Rotational levels of ¹¹B³⁵Cl⁺ up to J = 80

For the ²Σ⁺ state of ¹¹B³⁵Cl⁺, with electron spin ignored, let ρ = r/(1.604 Å) > 0 be the scaled bond length and z = 1 − 1/ρ. At rotational quantum number J, in cm⁻¹,

H_J = 0.7825(−d²/dρ² + J(J + 1)/ρ²) + V, V = 418700z² − 363000z³ − 740000z⁴ − 1055000z⁵ + 11000000z⁶.

The constant B = 0.7825 belongs to the reduced mass 8.3732 u. V was fitted to CCSD(T)/def2-TZVPP energies from 1.39 to 1.94 Å (rms error 7 cm⁻¹ about its unrounded minimum) and made to keep a single well outside that range; the rounded numbers define H_J.

Bound the lowest eigenvalue E(J) for J ≤ 80, and the rotational constant B₀ = 0.7825⟨1/ρ²⟩ of the J = 0 state. All claims are about this model, not about experiment.

Bounds, including the coefficients of linear ones, the range of B₀'s percentage change and any figure marked "at least", are rounded outwards (lower ones down, upper ones up). Gaps and percentages come from the printed numbers.

By Sturm's theorem V ≥ 303900(z − 0.00032)² − 0.2 for all z < 1. The right side is Kratzer's potential, 303900/ρ² − 607605.5/ρ + 303705.3. Its 1/ρ² term joins the centrifugal one, leaving a Coulomb problem at any J. With g = 303900/0.7825 = 388370.607 and n = ½ + √(g + (J + ½)²),

E(J) ≥ 303900·0.99968²·(1 − g/n²) − 0.2.

At J = 0, n = 623.694077 and E ≥ 486; at J = 80, n = 628.871592 and E ≥ 5459. The curve 303000z², also under V and with its own g = 387220.447, gives a lower bound β on the next level when n is raised by 1.

Trial functions ρ^p exp(−bρ) have rational moments. For J = 0 take p = 728.66 and b = 727, so that (1457.32 − k)⟨zᵏ⁺¹⟩ = (3.32 − 2k)⟨zᵏ⟩ + k⟨zᵏ⁻¹⟩ and ⟨z⟩ = 0.00228, ⟨z²⟩ = 0.000688727, ⟨z³⟩ = 2.809×10⁻⁶, ⟨z⁴⟩ = 1.416×10⁻⁶, ⟨z⁵⟩ = 3.17×10⁻⁹ and ⟨z⁶⟩ = 4.86×10⁻⁹. The kinetic energy is 0.7825·727²/1456.32 = 283.986 and ⟨V⟩ = 288.370 − 1.020 − 1.048 − 0.003 + 0.053. The sum ε, rounded up below, is an upper bound, and with the variance σ² Temple's lower bound is ε − σ²/(β − ε).

J | Kratzer's bound | p | b | ε | σ² | β | Temple's bound
0 | 486 | 728.66 | 727 | 570.34 | 265 | 1455 | 570.03
20 | 814 | 728.2 | 726 | 897.47 | 268 | 1781 | 897.15
40 | 1760 | 726.9 | 723 | 1844.74 | 272 | 2724 | 1844.42
60 | 3315 | 724.65 | 718 | 3403.57 | 282 | 4272 | 3403.24
80 | 5459 | 720.5 | 710 | 5559.73 | 301 | 6407 | 5559.37

At J = 80 the gap between the bounds, relative to the rotational energy 4989, is 2.0% with Kratzer's curve (200 ms) and 0.0072% with Temple's (60 ms, given β). Mixing in the powers ρ^(p−2) to ρ^(p+2) gives [5559.63689, 5559.63703], or 2.8×10⁻⁶% (3 ms, given β, p and b), and with ρ^(p−4) to ρ^(p+4) the gap is 2.0×10⁻⁷% (8 ms). Those nine functions give 570.26076 ≤ E(0) ≤ 570.26077, 897.38332 ≤ E(20) ≤ 897.38333, 1844.65675 ≤ E(40) ≤ 1844.65676, 3403.48254 ≤ E(60) ≤ 3403.48255 and 5559.63700 ≤ E(80) ≤ 5559.63701.

H_J is linear in λ = J(J + 1), so E is a minimum of linear functions and concave in λ. It lies above the chord from λ = 0 to 6480, and below the line given by the J = 0 trial function, whose ⟨1/ρ²⟩ is 1454²/(1457.32·1456.32). For all 81 values of J at once,

570.26 + 0.769965λ ≤ E(J) ≤ 570.34 + 0.779474λ.

At J = 40 (λ = 1640) this reads 1833.0026 ≤ E ≤ 1848.67736. The chord loses 12 there, against 85 for Kratzer's curve.

B₀ is the slope at λ = 0, so it lies between the slopes of the chords on either side. The operator is just as well defined for the unphysical λ = ±¼. Thirteen functions give E ≥ 570.065899509 at λ = −¼, E ≤ 570.260769730 at 0 and E ≥ 570.455639765 at ¼, so 0.77948014 ≤ B₀ ≤ 0.77948089. Zero-point motion thus changes the rotational constant of ¹¹B³⁵Cl⁺ by −0.3860% to −0.3858%. Dunham's first-order estimate, with ω = 2√(0.7825·418700) and a₁ = −363000/418700 − 2, is B + 3B²(1 + a₁)/ω = 0.7795043, too high by at least 2.3×10⁻⁵.

Concavity also makes the rigid rotor E(0) + B₀λ an upper bound. Its certified excess, beside the usual centrifugal estimate (0.7825²/418700)λ², is:

J | excess | estimate
20 | [0.25908, 0.25943] | 0.25797
40 | [3.9514, 3.9527] | 3.9333
60 | [19.6755, 19.6783] | 19.5897
80 | [61.6550, 61.6600] | 61.407

At J = 80 the estimate is too low by at least 0.24.

Gaps and ratios use the printed bounds unless stated. Intermediate decimals and uncertified values are each rounded from full precision.